A particle in a wavy disc with the harmonics 1 and 2

A hard wall follows (ρ cos t, ρ sin t), with ρ = 1 + 0.3 cos t + 0.15 cos 2t. Bound the lowest eigenvalue λ of the continuum −∇² inside.

Bounds, including those on the sums u and v, are rounded outwards (lower ones down, upper ones up). Percentages come from the printed bounds.

The area is 1.05625π, so Faber–Krahn gives λ ≥ 5.475. In polar coordinates, these two sums solve −∇²ψ = k²ψ exactly, for k = 2.35 and 2.39:

u = J₀(2.35r) + 0.72 J₁(2.35r) cos θ + 0.58 J₂(2.35r) cos 2θ − 0.08 J₃(2.35r) cos 3θ
v = J₀(2.39r) + 0.75 J₁(2.39r) cos θ + 0.59 J₂(2.39r) cos 2θ − 0.08 J₃(2.39r) cos 3θ

Along the part of the wall that symmetry doesn't repeat, with each term rounded to three decimals and left out if that gives zero:

t | r | u on the wall | v on the wall
0° | 1.450 | −0.366 + 0.127 + 0.272 − 0.030 = 0.003 | −0.375 + 0.114 + 0.273 − 0.031 = −0.019
15° | 1.420 | −0.352 + 0.143 + 0.239 − 0.021 = 0.009 | −0.363 + 0.132 + 0.240 − 0.021 = −0.012
30° | 1.335 | −0.303 + 0.179 + 0.141 = 0.017 | −0.318 + 0.172 + 0.143 = −0.003
45° | 1.212 | −0.205 + 0.200 + 0.016 = 0.011 | −0.223 + 0.200 + 0.016 = −0.007
60° | 1.075 | −0.061 + 0.177 − 0.130 + 0.018 = 0.004 | −0.082 + 0.180 − 0.134 + 0.018 = −0.018
75° | 0.948 | 0.095 + 0.103 − 0.201 + 0.009 = 0.006 | 0.074 + 0.106 − 0.208 + 0.010 = −0.018
90° | 0.850 | 0.225 − 0.204 = 0.021 | 0.206 − 0.212 = −0.006
105° | 0.792 | 0.304 − 0.108 − 0.161 − 0.006 = 0.029 | 0.285 − 0.113 − 0.168 − 0.006 = −0.002
120° | 0.775 | 0.328 − 0.209 − 0.090 − 0.008 = 0.021 | 0.310 − 0.218 − 0.094 − 0.009 = −0.011
135° | 0.788 | 0.310 − 0.296 − 0.006 = 0.008 | 0.292 − 0.308 − 0.006 = −0.022
150° | 0.815 | 0.273 − 0.362 + 0.097 = 0.008 | 0.254 − 0.376 + 0.101 = −0.021
165° | 0.840 | 0.239 − 0.402 + 0.174 + 0.007 = 0.018 | 0.219 − 0.417 + 0.181 + 0.007 = −0.010
180° | 0.850 | 0.225 − 0.415 + 0.204 + 0.010 = 0.024 | 0.206 − 0.431 + 0.212 + 0.011 = −0.002

A fine grid with a bound on the second derivative proves u ≥ 0.0019 and v ≤ −0.0014 on the whole wall. As v(0) = 1, a nodal domain of v lies inside, so λ ≤ 2.39² = 5.7121. If u were negative somewhere inside, that nodal domain would have the level 2.35², and so by Faber–Krahn an area of at least 1.047π. For r ≤ 0.15, |Jₘ(x)| ≤ (x/2)ᵐ/m! gives u ≥ J₀(0.3525) − 0.136 > 0. The remaining area 1.03375π is too small. So u is positive, and by Barta λ ≥ 2.35² = 5.5225. Linear programs for the coefficients, which must leave a margin for the gaps in the grid, give:

highest order | lower | upper | gap/upper | time
0 | 2.75 | 9.63 | 71% | 0.2 s
1 | 4.11 | 8.01 | 49% | 0.4 s
2 | 5.47 | 5.77 | 5.2% | 0.5 s
4 | 5.56 | 5.68 | 2.1% | 0.6 s
7 | 5.612 | 5.632 | 0.36% | 0.8 s
11 | 5.6197 | 5.6247 | 0.089% | 1.1 s
17 | 5.6212 | 5.6233 | 0.037% | 1.1 s

The best lower bound, 5.6212, beats Faber–Krahn by 2.7%.